N–D stretches of thioacetamide, deuterated, with 2 quanta

In thioacetamide (SMILES CC(N)=S), take 2 N–D bonds that share their N atom (with D in place of H), namely those of the ND₂ group, and no other motion. With Δrᵢ a bond's extension and Morse parameters a = (2.15, 2.13) Å⁻¹, let xᵢ = aᵢΔrᵢ ∈ ℝ, pᵢ = −i∂/∂xᵢ and yᵢ = 1 − exp(−xᵢ). Masses, angles and B3LYP/def2-SVP force constants, rounded, give in cm⁻¹

H = 44.3p₁² + 43.4p₂² − 5.36p₁p₂ + 39900y₁² + 40700y₂² − 530y₁y₂.

With eigenvalues E₀ ≤ E₁ ≤ … counted by multiplicity, enclose the cluster E₃ to E₅, in which the bonds share 2 quanta. All claims are about this model, not about experiment.

Bounds, including derived ones and the highest Ritz value, are rounded outwards (lower ones down, upper ones up), and the fraction paid for each cross term is rounded up. Percentages come from the printed numbers.

Uncoupled, the Morse levels are 2659.000(v + ½) − 44.3(v + ½)² for bond 1 and 2658.105(v + ½) − 43.4(v + ½)² for bond 2. In products of those states the cluster's diagonal energies are 7688.1 for |20⟩; 7777.0 for |11⟩; 7691.7 for |02⟩. Moving one quantum gives elements such as ⟨20|H|11⟩ = −117.8 and ⟨11|H|02⟩ = −117.9; for harmonic bonds 1 and 2 with a single quantum it would be −2.68·30.32 − 265/30.32 = −90.0, where 30.32 is the geometric mean of √(39900/44.3) and √(40700/43.4). The eigenvalues of this block are the usual local-mode estimate, and are not bounds.

To count levels, pay for each cross term out of its two squares (2|ab| ≤ a² + b²). That leaves 0.938 of the pᵢ² terms and 0.993 of the yᵢ² terms, so H is at least a sum of Morse oscillators with levels 2566.223(v + ½) − 41.5534(v + ½)² for bond 1 and 2565.359(v + ½) − 40.7092(v + ½)² for bond 2. It gives E₃ ≥ 7428.3, which is 128 too low. But it has just 6 states with at most 2 quanta, and the lowest of the others, |30⟩, proves E₆ ≥ 9745.2.

That is 1840 above the highest Ritz value in those 6 products, 7905.29, so Temple's inequality, with that Ritz vector's variance, gives E₅ ≥ 7896.15. For the other levels it would divide by spacings inside the cluster. Lehmann's method needs only the outer gap: if (H − λ)(H − 9745.2) is negative on a j-dimensional space, then E_(6−j) > λ. The table gives the distance between Lehmann's and Ritz's bounds before rounding, for three levels and for the widest in the cluster, which is also given relative to the cluster's spread of 345.

quanta in the basis | functions | E₀ | E₃ | E₅ | widest | widest/spread | time
≤ 2 | 6 | 0.046 | 7.9 | 9.1 | 9.1 | 2.6% | 20 ms
≤ 4 | 15 | 0.00017 | 1.1 | 0.33 | 1.1 | 0.32% | 20 ms
≤ 6 | 28 | 2.4×10⁻⁶ | 0.0055 | 0.0055 | 0.0061 | 0.0018% | 20 ms
≤ 8 | 45 | 9.4×10⁻⁸ | 0.00013 | 0.00010 | 0.00014 | 4.1×10⁻⁵% | 30 ms

The best enclosures are 2635.51399 ≤ E₀ ≤ 2635.51400 and the following. The last column is the Ritz state's weight on products with all quanta in one bond, uncertified.

level | enclosure | block's eigenvalue | which is | weight
E₃ | [7556.37635, 7556.37649] | 7559.45 | too high | 0.63
E₄ | [7689.60536, 7689.60551] | 7692.74 | too high | 1.00
E₅ | [7901.78121, 7901.78132] | 7904.67 | too high | 0.37

The same calculation encloses the lower clusters. The lowest 2 levels of a cluster span [171.22, 171.23] with 1 quantum and [133.22, 133.23] with 2. So for these N–D bonds the span provably shrinks from 1 to 2 quanta.

Gaps and ratios use the printed bounds unless stated. Intermediate decimals and uncertified values are each rounded from full precision.